Eight neutrons in the 0j15/2 shell with pairing and a quadrupole force: bounds on the lowest I = 2 level

Eight neutrons occupy one j = 15/2 orbit, a finite basis of 16 states. In MeV,
H = −1.5 n₀ − 0.86 n₂ − 0.56 n₄ − 0.17 n₆ + 0.22 n₈ + 0.48 n₁₀ + 0.43 n₁₂ − 0.14 n₁₄,
where n_J counts the pairs of angular momentum J = 0, 2, …, 14. The pair energies are those of a quadrupole–quadrupole attraction, rounded, with a further 0.5 MeV of attraction for J = 0. Bound E, the lowest of the 16 levels with total spin I = 2.

Bounds are rounded outwards (lower ones down, upper ones up), and the certificate's collected terms down. Gaps and percentages come from the printed numbers.

⟨H⟩ depends only on the mean n_J ≥ 0, so minimizing it under any conditions that every state obeys bounds E from below. There are 8·7/2 = 28 pairs, so E ≥ 28·(−1.5) = −42. Written as a sum over pairs, I² fixes X = 6 n₂ + 20 n₄ + 42 n₆ + 72 n₈ + 110 n₁₀ + 156 n₁₂ + 210 n₁₄ at I(I + 1) + 8·6·j(j + 1) = 6 + 3060 = 3066. These sum rules give −22.15, at n₀ = 67/5 and n₁₄ = 73/5.

The square of the rank-k multipole operator (k = 2, …, 15) can't be negative. Recoupled into pairs, it is G_k = 8 + 2 Σ R_k(J) n_J ≥ 0, with R_k(J) = −16{15/2 15/2 J; 15/2 15/2 k} (a 6j symbol). With v particles unpaired (the seniority), the quasi-spin Casimir gives n₀ = (8 − v)(10 − v)/32. The levels divide into 1 with v = 2, 3 with v = 4, 7 with v = 6 and 5 with v = 8, so n₀ ≤ 3/2.

Of these 15 inequalities the minimum violates eight. Each step imposes the violated one that raises the bound most. Only the closest runners-up are named, and bounds come from the unrounded minima.
1. G₃ = 8 − (881790 n₀ + 642694 n₂ + 194470 n₄ − 236642 n₆ − 400722 n₈ − 164970 n₁₀ + 294294 n₁₂ + 248430 n₁₄)/440895 is −27.0 there. Imposing G₃ ≥ 0 gives E ≥ −9.44, at n₀ ≈ 3.79, n₆ ≈ 12.01 and n₁₄ ≈ 12.20. In its place, G₁₅ (which was −19) would give −9.82, G₅ (which was −32) would give −12.22 and n₀ ≤ 3/2 would give −14.78.
2. G₇ ≈ 8 − 2 n₀ + 0.0706 n₂ + 0.7365 n₄ − 0.6279 n₆ + 0.0953 n₈ + 0.3192 n₁₀ − 0.4519 n₁₂ − 0.3395 n₁₄ is −11.3 there. Imposing G₇ ≥ 0 gives E ≥ −8.61, at n₀ ≈ 1.45, n₄ ≈ 5.86, n₆ ≈ 8.31 and n₁₄ ≈ 12.38. In its place, n₀ ≤ 3/2 would give −8.63, G₁₃ (which was −8.7) would give −8.74 and G₄ (which was −6.5) would give −8.78.
3. G₄ = 8 + (529074 n₀ + 297882 n₂ − 57214 n₄ − 233478 n₆ − 82278 n₈ + 179010 n₁₀ + 85722 n₁₂ − 248430 n₁₄)/264537 is −9.33 there. Imposing G₄ ≥ 0 gives E ≥ −7.97, at n₀ ≈ 3.57, n₄ ≈ 4.29, n₆ ≈ 1.38, n₈ ≈ 7.37 and n₁₄ ≈ 11.39. In its place, G₆ (which was −1.3) would give −8.53.
4. G₅ = 8 − (25194 n₀ + 9386 n₂ − 8758 n₄ − 7462 n₆ + 6738 n₈ + 4914 n₁₀ − 9438 n₁₂ + 11154 n₁₄)/12597 is −9.4 there. Imposing G₅ ≥ 0 gives E ≥ −6.01, at n₀ ≈ 1.84, n₄ ≈ 6.15, n₆ ≈ 4.48, n₁₀ ≈ 5.06 and n₁₄ ≈ 10.47. In its place, G₁₅ (which was −1.9) would give −6.24.
5. Imposing n₀ ≤ 3/2 gives E ≥ −5.87, at n₀ = 3/2, n₄ ≈ 7.52, n₆ ≈ 2.60, n₈ ≈ 1.21, n₁₀ ≈ 4.67 and n₁₄ ≈ 10.50. In its place, G₆ (which was −2.8) would give −6.00.
6. G₆ = 8 + (125970 n₀ + 21242 n₂ − 55590 n₄ + 4802 n₆ + 39882 n₈ − 36270 n₁₀ + 16354 n₁₂ − 38870 n₁₄)/62985 is −3.8 there. Imposing G₆ ≥ 0 gives E ≥ −5.63, at n₀ = 3/2, n₂ ≈ 1.40, n₄ ≈ 3.77, n₆ ≈ 6.09, n₁₀ ≈ 4.36, n₁₂ ≈ 0.700 and n₁₄ ≈ 10.18. In its place, G₁₁ (which was −2.4) would give −5.85.
Now all 15 hold, and G₇ is no longer tight. For a certificate, subtract the conditions with rounded multipliers, collect terms, and give all 28 pairs the lowest coefficient:
H ≥ H − 0.4865 G₃ − 0.3897 G₄ − 0.2326 G₅ − 0.5101 (3/2 − n₀) − 0.07239 G₆ − 0.005841 (X − 3066)
≥ 7.6938 − 0.4759 n₀ − 0.4758 n₂ − 0.4758 n₄ − 0.4758 n₆ − 0.4430 n₈ − 0.4759 n₁₀ − 0.4759 n₁₂ − 0.4759 n₁₄
≥ 7.6938 − 28·0.4759 ≥ −5.64. The unrounded certificate, which isn't printed, proves the stronger −5.63.
Leaving out one group at a time, the linear program falls to −14.63 without the odd-rank G_k, to −8.61 without the even-rank G_k and to −6.00 without seniority.

Trial states in this sector bound E from above. The one of seniority 2, with n_J ≈ 1.50, 1.85, 2.41, 3.09, 3.54, 3.97, 4.82, 6.82, gives E ≤ −1.90. One of greatest G₂, with n_J ≈ 1.25, 1.53, 3.23, 3.54, 3.31, 3.46, 4.23, 7.45, gives E ≤ −2.43. The best I = 2 vector in 515 determinants (30 ms), with n_J ≈ 1.32, 1.57, 3.12, 3.47, 3.36, 3.47, 4.28, 7.41, gives E ≤ −2.45. The best vector's excess of 3.19 MeV over −5.64 comes from the certificate's terms (multiplier times value in the unrounded state), led by 0.3897·4.39 for G₄ (54%), 0.2326·1.92 for G₅ (14%), 0.4865·0.889 for G₃ (14%), 0.07239·5.34 for G₆ (12%) and 0.0329·3.36 for n₈ (3%).

For O of the form a†a†a† (T1) or a†a†a (T2), the three-body terms of O†O + OO† ≥ 0 cancel, which leaves 40 matrix conditions on the n_J, of size ≤ 8. Step 6 violates 29, above all T2 at rank 9/2. That one implies 21 n₀ + 15 n₂ + 14 n₄ + 24 n₆ + 16 n₈ + 7 n₁₀ + 101 n₁₂ − 78 n₁₄ ≥ 0, where step 6 has −441, and this cut alone gives −4.64. With all 40, a minimum (uncertified) has n_J ≈ 1.50, 1.15, 3.59, 3.70, 2.85, 3.56, 3.92, 7.73.
conditions | E ≥ | gap | time
sum rules | −22.15 | 470% | <1 ms
linear program | −5.63 | 76% | 2 ms
+ T1 | −3.16 | 17% | 20 ms
+ T2 | −2.95 | 12% | 60 ms
Gaps to the upper bound are shares of the 4.19 MeV of binding below 1.74, the mean energy of all states. So −2.95 ≤ E ≤ −2.45 MeV, with the lower bound from the T2 row, whose own certificate isn't printed.

Adding ⟨H⟩ ≤ −2.45 and extremizing each n_J encloses its mean in the true lowest state.
J | linear program | + T1, T2
0 | 0.00 to 1.50 | 0.58 to 1.50
2 | 0.00 to 5.26 | 0.62 to 2.69
4 | 0.00 to 8.12 | 2.07 to 4.87
6 | 0.00 to 8.64 | 2.18 to 5.06
8 | 0.00 to 8.98 | 1.79 to 4.99
10 | 0.00 to 8.03 | 2.58 to 4.76
12 | 0.00 to 7.57 | 3.48 to 5.09
14 | 6.55 to 10.18 | 7.12 to 7.76
An average state has n₀ = 7/30, so the lowest one has at least 2.4 times as many J = 0 pairs.